Ising model on the honeycomb lattice: how to share the energy among clusters

The infinite honeycomb lattice consists of the integer points (x, y) with x − y not divisible by 3, with metric R² = x² + xy + y². Each site has a spin σ = ±1, and H = Σ J σᵢσⱼ − Σ h σᵢ, counting each pair once, with couplings labelled by symmetry class.

class | R² | example | pairs per site
1 | 1 | (1,0) to (0,1) | 3/2
2 | 3 | (2,0) to (0,1) | 3
3 | 4 | (−1,0) to (1,0) | 3/2

Bound the ground-state energy per site, E₀, for (J₁, J₂, J₃, h) = (4, 1, −1, 2), (6, 5, 4, 21) and (4, 2, −1, 10).

With spatial averages M = ⟨σ⟩ and C = ⟨σᵢσⱼ⟩, the energy per site is E = (3/2)J₁C₁ + 3J₂C₂ + (3/2)J₃C₃ − hM. If a cluster's energy ε averages to E over its symmetry images, then E₀ ≥ min ε. Equal shares divide each coefficient by the number of such terms in the cluster. Optimized shares, from a linear program, move weight between terms that are congruent under the lattice's symmetries. Consistent marginals also allow differences of congruent products that are not in H, which average to zero too. Every bound is checked exactly on all states. The clusters need not be nested, and a site's letter also stands for its value.

sites | cluster | terms in M, C₁, C₂, C₃ | states up to symmetry
6 | a (1,0), b (2,0), c (0,1), d (2,1), e (0,2), f (1,2) | 6, 6, 6, 3 | 13
7 | a (3,−2), b (1,−1), c (−1,0), d (1,0), e (2,0), f (0,1), g (1,2) | 7, 3, 9, 3 | 40
8 | a (1,0), b (2,0), c (−1,1), d (0,1), e (2,1), f (3,1), g (0,2), k (1,2) | 8, 8, 10, 3 | 88
10 | a (2,−2), b (0,−1), c (1,−1), d (3,−1), e (1,0), f (2,0), g (−1,1), k (0,1), l (2,1), m (0,2) | 10, 9, 15, 6 | 208
12 | a (0,−2), b (2,−2), c (0,−1), d (1,−1), e (−2,0), f (−1,0), g (1,0), k (2,0), l (−1,1), m (0,1), o (−2,2), p (0,2) | 12, 12, 18, 9 | 430

The 7-site cluster can be checked by hand. The table below lists its states up to symmetry, with their sums of the terms in M, C₁, C₂, C₃, and their energies.
For (4, 1, −1, 2), equal shares for (M, C₁, C₂, C₃) are (−2/7, 2, 1/3, −1/2), which gives ε₁ ≥ −123/14. Adding (3/14)(a + c + g) − (3/14)(b + e + f) − (5/12)(ab + ae + bc + cf + eg + fg) + (5/6)(be + bf + ef), which averages to 0, gives ε₁′ ≥ −9/2.
For (6, 5, 4, 21), equal shares are (−3, 3, 5/3, 2), which gives ε₂ ≥ −49/3. Adding (29/30)(a + c + g) − (1/15)(b + e + f) − (27/10)d, which averages to 0, gives ε₂′ ≥ −54/5.
For (4, 2, −1, 10), equal shares are (−10/7, 2, 2/3, −1/2), which gives ε₃ ≥ −153/14. Adding (23/28)(a + c + g) − (23/28)(b + e + f) − (13/24)(ab + ae + bc + cf + eg + fg) + (13/12)(be + bf + ef), which averages to 0, gives ε₃′ ≥ −13/2.

abcdefg | sums of its terms | 42ε₁ | 42ε₁′ | 3ε₂ | 15ε₂′ | 42ε₃ | 14ε₃′
+++++++ | 7, 3, 9, 3 | 231 | 231 | 27 | 135 | 21 | 7
++++++− | 5, 3, 5, 1 | 241 | 293 | 13 | 36 | 71 | 31
+++++−+ | 5, 1, 1, 3 | −25 | −77 | −13 | −63 | −251 | −91
+++++−− | 3, 1, 1, 1 | 41 | −29 | −7 | −62 | −89 | −60
++++−−+ | 3, −1, −3, 3 | −225 | −189 | −33 | −161 | −411 | −91
++++−−− | 1, −1, 1, 1 | −103 | −155 | −7 | −60 | −137 | −53
+++−+++ | 5, −3, 9, −3 | −123 | −123 | −45 | −144 | −237 | −79
+++−++− | 3, −3, 5, −1 | −197 | −145 | −35 | −123 | −271 | −83
+++−+−+ | 3, −1, 1, −3 | −43 | −95 | −49 | −162 | −173 | −65
+++−+−− | 1, −1, 1, −1 | −61 | −131 | −19 | −41 | −95 | −62
+++−−−+ | 1, 1, −3, −3 | 93 | 129 | −33 | −80 | 3 | 47
+++−−−− | −1, 1, 1, −1 | 131 | 79 | 17 | 141 | 193 | 57
++−+++− | 3, 3, 1, −1 | 251 | 355 | −1 | −63 | 121 | 55
++−++−− | 1, 1, 1, −1 | 107 | 19 | −1 | −61 | 73 | −29
++−+−++ | 3, 1, −3, 1 | −15 | −15 | −27 | −162 | −201 | −67
++−+−+− | 1, 1, −3, −1 | 51 | 33 | −21 | −161 | −39 | −36
++−+−−+ | 1, −1, −3, 1 | −159 | −141 | −27 | −160 | −249 | −60
++−+−−− | −1, −1, 1, −1 | −37 | −107 | −1 | −59 | 25 | −22
++−−++− | 1, −3, 1, 1 | −271 | −167 | −25 | −102 | −305 | −87
++−−+−− | −1, −1, 1, 1 | −79 | −167 | 11 | 80 | −17 | −59
++−−−++ | 1, −1, −3, −1 | −117 | −117 | −39 | −141 | −207 | −69
++−−−+− | −1, −1, −3, 1 | −135 | −153 | −9 | −20 | −129 | −66
++−−−−+ | −1, 1, −3, −1 | 75 | 93 | −3 | 41 | 81 | 50
++−−−−− | −3, 1, 1, 1 | 113 | 43 | 47 | 262 | 271 | 60
+−++−−+ | 1, −3, −3, 3 | −369 | −105 | −33 | −159 | −459 | 7
+−++−−− | −1, −3, 1, 1 | −247 | −71 | −7 | −58 | −185 | 45
+−+−−−+ | −1, 3, −3, −3 | 285 | 549 | 3 | 102 | 291 | 257
+−+−−−− | −3, 3, 1, −1 | 323 | 499 | 53 | 323 | 481 | 267
+−−+−+− | −1, −1, −3, −1 | −93 | −93 | −21 | −159 | −87 | −29
+−−+−−− | −3, −3, 5, −1 | −125 | −37 | 19 | 43 | 89 | 83
+−−−−+− | −3, 1, −3, 1 | 57 | 57 | 27 | 162 | 159 | 53
+−−−−−− | −5, 3, 5, 1 | 361 | 449 | 103 | 544 | 671 | 277
−+−+++− | 1, 3, −3, −3 | 261 | 417 | −15 | −162 | 171 | 79
−+−++−− | −1, 1, −3, −3 | 117 | 81 | −15 | −160 | 123 | −5
−+−+−−− | −3, −1, 1, −3 | 29 | −59 | 5 | −58 | 187 | 9
−+−−++− | −1, −3, −3, 3 | −345 | −189 | −15 | −81 | −339 | −91
−+−−+−− | −3, −1, −3, 3 | −153 | −189 | 21 | 101 | −51 | −63
−+−−−−− | −5, 1, 1, 3 | 95 | 7 | 77 | 383 | 349 | 63
−−−+−−− | −5, −3, 9, −3 | −3 | −3 | 45 | 144 | 363 | 121
−−−−−−− | −7, 3, 9, 3 | 399 | 399 | 153 | 765 | 861 | 287

For (4, 1, −1, 2), take σ = −1 only where x + y ≡ 0 mod 2 (4-site cell). Its moments (M, C₁, C₂, C₃) are (0, −1/3, −1/3, 1), so E₀ ≤ −9/2. The table gives a lowest state of each cluster under equal shares, and its lower bounds. Gaps, in brackets, are relative to the ordering energy (a uniformly random configuration’s energy minus this one’s), 9/2. Consistent marginals gain nothing over optimized shares on these clusters. An entry “same” repeats the bound to its left.

sites | lowest state | equal | optimized
6 | ++−−++ | −31/6 (15%) | same
7 | +−++−−+ | −123/14 (95%) | −9/2
8 | +−+−−+−+ | −51/10 (13%) | −9/2
10 | ++−++−−++− | −149/30 (10%) | −9/2
12 | +++−+−−+−+++ | −31/6 (15%) | −9/2

So E₀ = −9/2. On 7 sites equal shares pick +−++−−+, which, averaged over the cluster's symmetries, gives ⟨be⟩ = 1 but ⟨ab⟩ = −1, although these are congruent.

For (6, 5, 4, 21), take σ = −1 only where y ≡ 0 mod 3 (6-site √3×√3 cell). Its moments are (1/3, 1/9, −1/3, 1/9), so E₀ ≤ −31/3. Gaps, in brackets, are relative to the ordering energy, 31/3.

sites | lowest state | equal | optimized | marginals
6 | ++++−− | −11 (6.5%) | same | same
7 | +++−+−+ | −49/3 (58%) | −54/5 (4.5%) | same
8 | +−−+−++− | −15 (45%) | −31/3 | same
10 | ++++−−+−++ | −62/5 (20%) | −297/28 (2.6%) | −31/3
12 | +++−−+−++−++ | −38/3 (23%) | −31/3 | same

So E₀ = −31/3. On 7 sites equal shares pick +++−+−+, which gives ⟨d⟩ = −1 but ⟨a⟩ = 1. On 10 sites optimized shares still allow ++++−−+−++ (3/56), ++++−−−+++ (9/28), +++−+−−−++ (3/28), +−+−+++++− (1/28), +−+−+++−+− (9/28) and +−+−+−−+−+ (9/56), which give ⟨aceg⟩ = 2/7 but ⟨abcd⟩ = −1/7.

For (4, 2, −1, 10), take σ = −1 only at (0,1), (2,1), with periods (2,2), (−2,4) (8-site 2×2 cell). Its moments are (1/2, 0, 0, 1), so E₀ ≤ −13/2. Gaps, in brackets, are relative to the ordering energy, 13/2. Consistent marginals gain nothing over optimized shares on these clusters.

sites | lowest state | equal | optimized
6 | ++−−++ | −53/6 (36%) | same
7 | +−++−−+ | −153/14 (68%) | −13/2
8 | +++−−+++ | −83/10 (28%) | −13/2
10 | ++−−−+−+++ | −15/2 (15%) | −13/2
12 | +++−+−−+−+++ | −53/6 (36%) | −13/2

So E₀ = −13/2.

The linear programs for the two largest clusters took 0.1 s on 10 sites and 0.2 s on 12 sites.